Consistent marginals for the spin-1 XXZ chain with biquadratic exchange

Each site n ∈ ℤ has a spin Sₙ of length 1 (ħ = 1), and

H = Σₙ [SˣₙSˣₙ₊₁ + SʸₙSʸₙ₊₁ + 3 SᶻₙSᶻₙ₊₁ − (Sₙ·Sₙ₊₁)²].

Bound the ground-state energy per site, e, by requiring a cluster's density matrix to look translation invariant.

Gaps and percentages come from the printed, rounded numbers, unless stated otherwise.

On S₁S₂S₃, sharing each term equally among its copies gives

K = (1/2) (Sˣ₁Sˣ₂ + Sʸ₁Sʸ₂ + Sˣ₂Sˣ₃ + Sʸ₂Sʸ₃) + (3/2) (Sᶻ₁Sᶻ₂ + Sᶻ₂Sᶻ₃) − (1/2) [(S₁·S₂)² + (S₂·S₃)²],

whose translates add up to H. The sectors of K begin at −4.972 for total Sᶻ = 0 (7 states), −5.7554 for ±1 (6), −1.281 for ±2 (3) and 2 for ±3 (1). The lowest is a root of 4λ³ + 28λ² + 29λ + 2. So e ≥ −5.756 (bounds are verified and rounded outwards). Averaged over translations, the true state has the same reduced density matrix (marginal) on S₁S₂ and S₂S₃, and minimizing ⟨K⟩ under that condition raises the bound to −5.654. To see what matters, each row below requires one more operator to have the same mean on all its copies in the cluster. Each was picked for its gain and simplicity, from up to 13 tried at that step.

operator | copies' means in the previous optimal density matrix | e ≥ | part of the full gain so far
(Sᶻₙ)² | 0.931, 0.868, 0.931 | −5.654 | 100%

The multipliers of these conditions add terms that cancel between translates. Rounded, they give the certificate

K′ = 0.5 (Sˣ₁Sˣ₂ + Sʸ₁Sʸ₂) + 0.5 (Sˣ₂Sˣ₃ + Sʸ₂Sʸ₃) + 1.5 Sᶻ₁Sᶻ₂ + 1.5 Sᶻ₂Sᶻ₃ − 0.5 (S₁·S₂)² − 0.5 (S₂·S₃)² + 0.98 (Sᶻ₁)² − 1.96 (Sᶻ₂)² + 0.98 (Sᶻ₃)².

On |1, 1, −1⟩, |1, 0, 0⟩, |1, −1, 1⟩, |0, 1, 0⟩, |0, 0, 1⟩, |−1, 1, 1⟩ the matrix is [[−1.5, 1, −0.5, 0, 0, 0], [1, −0.52, 1, 0.5, 0, 0], [−0.5, 1, −5, 0, 1, −0.5], [0, 0.5, 0, −2.96, 0.5, 0], [0, 0, 1, 0.5, −0.52, 1], [0, 0, −0.5, 0, 1, −1.5]]. The sectors of K′ begin at −5.651 for total Sᶻ = 0, −5.654 for ±1, −0.769 for ±2 and 2 for ±3. So e ≥ −5.654.

On S₁…S₅, equal shares give −5.635, and equal marginals on S₁…S₄ and S₂…S₅ give −5.500.

operator | copies' means in the previous optimal density matrix | e ≥ | part of the full gain so far | lost if only this row is dropped (from unrounded values)
(Sᶻₙ)² | 0.918, 0.887, 0.934, 0.887, 0.918 | −5.568 | 50% | 17%
SᶻₙSᶻₙ₊₁ | −0.86, −0.78, −0.78, −0.86 | −5.512 | 91% | 17%
SˣₙSˣₙ₊₁ + SʸₙSʸₙ₊₁ | −0.484, −0.424, −0.424, −0.484 | −5.502 | 99% | 7%

Rounded, the multipliers of these conditions give

K″ = 0.1 (Sˣ₁Sˣ₂ + Sʸ₁Sʸ₂) + 0.4 (Sˣ₂Sˣ₃ + Sʸ₂Sʸ₃) + 0.4 (Sˣ₃Sˣ₄ + Sʸ₃Sʸ₄) + 0.1 (Sˣ₄Sˣ₅ + Sʸ₄Sʸ₅) + 0.2 Sᶻ₁Sᶻ₂ + 1.3 Sᶻ₂Sᶻ₃ + 1.3 Sᶻ₃Sᶻ₄ + 0.2 Sᶻ₄Sᶻ₅ − 0.25 (S₁·S₂)² − 0.25 (S₂·S₃)² − 0.25 (S₃·S₄)² − 0.25 (S₄·S₅)² + 0.35 (Sᶻ₁)² − 0.4 (Sᶻ₂)² + 0.1 (Sᶻ₃)² − 0.4 (Sᶻ₄)² + 0.35 (Sᶻ₅)².

The lowest sectors of K″ begin at −5.486 for total Sᶻ = 0, −5.5042 for ±1 and −4.634 for ±2. So e ≥ −5.505. The last row's −5.502 uses the multipliers before rounding, and the full −5.500 uses all the conditions, in separate certificates.

Matrix-product states of bond dimension χ give e ≤ −5.343 (χ = 2), −5.461 (χ = 4), −5.462 (χ = 8) and −5.463 (χ = 16 to 32). The best product state found has −5.000, so the correlation energy is about 0.463. The table's three lower bounds impose no condition, equal means for the terms of H, and equal marginals. The gap from the third to −5.463 is given relative to the correlation energy.

cluster | states | no condition | terms of H | marginals | gap | time
S₁S₂ | 9 | −7.465 | −7.465 | −7.465 | 432% | 0.4 s
S₁S₂S₃ | 27 | −5.756 | −5.756 | −5.654 | 41% | 0.05 s
S₁…S₄ | 81 | −5.895 | −5.652 | −5.650 | 40% | 0.09 s
S₁…S₅ | 243 | −5.635 | −5.524 | −5.500 | 8.0% | 0.5 s

Hence −5.500 ≤ e ≤ −5.463. The lower bound comes from the marginals on S₁…S₅, by a separate certificate that is not printed. On S₁…S₅, operators outside H close 39% of the gap left at −5.524.

uncertified mean | optimum on 3 spins | on 5 | trial state
SˣₙSˣₙ₊₁ + SʸₙSʸₙ₊₁ | −0.553 | −0.432 | −0.386
SᶻₙSᶻₙ₊₁ | −0.798 | −0.844 | −0.871
(Sₙ·Sₙ₊₁)² | 2.706 | 2.537 | 2.463
(Sᶻₙ)² | 0.890 | 0.921 | 0.934

The optimum has entropy 1.37 bits on S₁S₂S₃ but 1.60 on S₁S₂, a drop that no translation-invariant state can have. On S₁…S₅ the drop is 0.24 bits.

With coefficient g on O = (Sₙ·Sₙ₊₁)², equal marginals within S₁…S₅ and freshly optimized trial states with χ ≤ 16 give:

g | e ≥ | e ≤ | product state | gap | ⟨O⟩ at the optimum | in the trial state
−0.25 | −3.6795 | −3.6757 | −3.5000 | 2.2% | 2.305 | 2.290
−0.5 | −4.2665 | −4.2567 | −4.0000 | 3.8% | 2.390 | 2.357
−1 | −5.500 | −5.463 | −5.000 | 8.0% | 2.537 | 2.463
−1.5 | −6.796 | −6.715 | −6.000 | 11% | 2.642 | 2.543
−2 | −8.136 | −8.002 | −7.000 | 13% | 2.711 | 2.601